A Jastrow factor for the transverse-field Ising model on an infinite strip of fused hexagons

Each site has a spin ½ with Pauli matrices X, Y, Z, and a string is a product of these. H is the sum of h over all shifts of the site numbers by multiples of 4. Enclose the ground-state energy per cell, e₀, for
  (a) h = Z₁Z₂ − Z₁Z₃ − Z₂Z₄ + 3Z₃Z₅ + 3Z₄Z₆ − 5X₁ − 5X₂ − 5X₃ − 5X₄
  (b) h = −2Z₁Z₂ − 2Z₁Z₃ − 2Z₂Z₄ − 2Z₃Z₅ − 2Z₄Z₆ − 5X₁ − 5X₂ − 5X₃ − 5X₄
  (c) h = −4Z₁Z₂ − 4Z₁Z₃ − 4Z₂Z₄ − Z₃Z₅ − Z₄Z₆ − X₁ − 2X₂ − X₃ − 5X₄

Bounds are rounded outwards (lower ones down, upper ones up). Percentages come from the rounded numbers as printed.

(a) Call a bond broken if its ZZ term is positive, and let ψ be the product of a factor x for each broken bond. No off-diagonal element of H is positive, so the least value of Hψ/ψ is a lower bound (Barta). Flipping a spin multiplies ψ by x for each of its bonds that breaks, and by 1/x for each that heals. Divide the size of each ZZ coupling into shares for its first and second site. Then Hψ/ψ is a sum over sites of a field term, the coefficient of X times those factors, and a bond term, the shares of the broken bonds minus those of the others. Each site can be minimized separately. Take
bond | x | shares of its two sites
1–2 | 7/8 | 1/2, 1/2
1–3 | 7/8 | 1/2, 1/2
2–4 | 7/8 | 1/2, 1/2
3–5 | 3/4 | 3/2, 3/2
4–6 | 3/4 | 3/2, 3/2
Each line names a site's bonds, up to shifts, and gives its field term plus its bond term for every pattern, in binary order with 1 for broken (00, 01, 10, 11 for two bonds):
  sites 1 (3–5, 1–2, 1–3) and 2 (4–6, 1–2, 2–4), x = (3/4, 7/8, 7/8), shares (3/2, 1/2, 1/2): −735/256 − 5/2, −15/4 − 3/2, −15/4 − 3/2, −240/49 − 1/2, −245/48 + 1/2, −20/3 + 3/2, −20/3 + 3/2, −1280/147 + 5/2; least −1825/294
  sites 3 (1–3, 3–5) and 4 (2–4, 4–6), x = (7/8, 3/4), shares (1/2, 3/2): −105/32 − 2, −35/6 + 1, −30/7 − 1, −160/21 + 2; least −118/21
So e₀ ≥ −1825/294 − 1825/294 − 118/21 − 118/21 = −1159/49 ≥ −23.6531.

For an upper bound, take these blocks side by side (unnormalized, with Z = 1 on ↑), repeated every four sites:
  3|↑↑⟩ + 4|↑↓⟩ + 4|↓↑⟩ + 3|↓↓⟩ on sites 3 and 5, with ⟨X₃⟩ = ⟨X₅⟩ = 24/25, ⟨Z₃⟩ = ⟨Z₅⟩ = 0, ⟨Z₃Z₅⟩ = −7/25
  3|↑↑⟩ + 4|↑↓⟩ + 4|↓↑⟩ + 3|↓↓⟩ on sites 4 and 6, with ⟨X₄⟩ = ⟨X₆⟩ = 24/25, ⟨Z₄⟩ = ⟨Z₆⟩ = 0, ⟨Z₄Z₆⟩ = −7/25
A term's mean is the product of its parts' means in the blocks. This gives ⟨h⟩ = 3·(−7/25) + 3·(−7/25) − 5·(24/25) − 5·(24/25) − 5·(24/25) − 5·(24/25) = −20.88.

Hence −23.6531 ≤ e₀ ≤ −20.88, a gap of 13% of the trial energy's depth below the spectrum's mean (at 0). A ring of 12 sites gives −21.044 (uncertified).

(b) Take
bond | x | shares of its two sites
1–2 | 7/8 | 1, 1
1–3 | 4/5 | 1, 1
2–4 | 4/5 | 1, 1
3–5 | 4/5 | 1, 1
4–6 | 4/5 | 1, 1
The site terms are
  sites 1 (3–5, 1–2, 1–3) and 2 (4–6, 1–2, 2–4), x = (4/5, 7/8, 4/5), shares (1, 1, 1): −14/5 − 3, −35/8 − 1, −128/35 − 1, −40/7 + 1, −35/8 − 1, −875/128 + 1, −40/7 + 1, −125/14 + 3; least −83/14
  sites 3 (1–3, 3–5) and 4 (2–4, 4–6), x = (4/5, 4/5), shares (1, 1): −16/5 − 2, −5, −5, −125/16 + 2; least −93/16
So e₀ ≥ −83/14 − 83/14 − 93/16 − 93/16 = −1315/56 ≥ −23.4822.

For an upper bound, start from the state with X₁ = X₂ = X₃ = X₄ = 1, repeated every four sites. With c = cos θ and s = sin θ, U = exp(iθG/2) has U†PU = cP + i·sPG if P anticommutes with G. Apply U, with all its repeats, in turn for
  G = Z₄Y₆, c₁ = 40/41, s₁ = 9/41
  G = Y₁Z₂, c₂ = 40/41, s₂ = 9/41
  G = Z₁Y₃, c₃ = 40/41, s₃ = 9/41
Only products of the fixed strings have nonzero means in the starting state, so ⟨Z₁Z₂⟩ = s₂ = 9/41, ⟨Z₁Z₃⟩ = s₃ = 9/41, ⟨Z₂Z₄⟩ = ⟨Z₃Z₅⟩ = 0, ⟨Z₄Z₆⟩ = s₁ = 9/41, ⟨X₁⟩ = c₂c₃ = 1600/1681, ⟨X₂⟩ = c₁c₂ = 1600/1681, ⟨X₃⟩ = c₃ = 40/41, ⟨X₄⟩ = c₁ = 40/41. This gives ⟨h⟩ = −2·(9/41) − 2·(9/41) − 2·(9/41) − 5·(1600/1681) − 5·(1600/1681) − 5·(40/41) − 5·(40/41) ≤ −20.5913.

Hence −23.4822 ≤ e₀ ≤ −20.5913, a gap of 14% of the trial energy's depth below the spectrum's mean (at 0). A ring of 12 sites gives −21.035.

(c) Take
bond | x | shares of its two sites
1–2 | 1/2 | 1/4, 15/4
1–3 | 2/5 | 11/4, 5/4
2–4 | 3/5 | 3/4, 13/4
3–5 | 4/5 | 1/4, 3/4
4–6 | 4/5 | 3/4, 1/4
The site terms are
  site 1 (3–5, 1–2, 1–3), x = (4/5, 1/2, 2/5), shares (3/4, 1/4, 11/4): −4/25 − 15/4, −1 + 7/4, −16/25 − 13/4, −4 + 9/4, −1/4 − 9/4, −25/16 + 13/4, −1 − 7/4, −25/4 + 15/4; least −391/100
  site 2 (4–6, 1–2, 2–4), x = (4/5, 1/2, 3/5), shares (1/4, 15/4, 3/4): −12/25 − 19/4, −4/3 − 13/4, −48/25 + 11/4, −16/3 + 17/4, −3/4 − 17/4, −25/12 − 11/4, −3 + 13/4, −25/3 + 19/4; least −523/100
  site 3 (1–3, 3–5), x = (2/5, 4/5), shares (5/4, 1/4): −8/25 − 3/2, −1/2 − 1, −2 + 1, −25/8 + 3/2; least −91/50
  site 4 (2–4, 4–6), x = (3/5, 4/5), shares (13/4, 3/4): −12/5 − 4, −15/4 − 5/2, −20/3 + 5/2, −125/12 + 4; least −77/12
So e₀ ≥ −391/100 − 523/100 − 91/50 − 77/12 = −5213/300 ≥ −17.3767.

For an upper bound, take these blocks side by side, repeated every four sites:
  7|↑↑⟩ + |↑↓⟩ on sites 1 and 3, with ⟨X₁⟩ = 0, ⟨Z₁⟩ = 1, ⟨X₃⟩ = 7/25, ⟨Z₃⟩ = ⟨Z₁Z₃⟩ = 24/25
  7|↑↑⟩ + 3|↑↓⟩ + |↓↑⟩ + |↓↓⟩ on sites 2 and 4, with ⟨X₂⟩ = 1/3, ⟨Z₂⟩ = 14/15, ⟨X₄⟩ = 11/15, ⟨Z₄⟩ = ⟨Z₂Z₄⟩ = 2/3
This gives ⟨h⟩ = −4·(14/15) − 4·(24/25) − 4·(2/3) − 24/25 − (2/3)·(14/15) − 2·(1/3) − 7/25 − 5·(11/15) = −3698/225 ≤ −16.4355.

Hence −17.3767 ≤ e₀ ≤ −16.4355, a gap of 5.7% of the trial energy's depth below the spectrum's mean (at 0). A ring of 12 sites gives −16.528.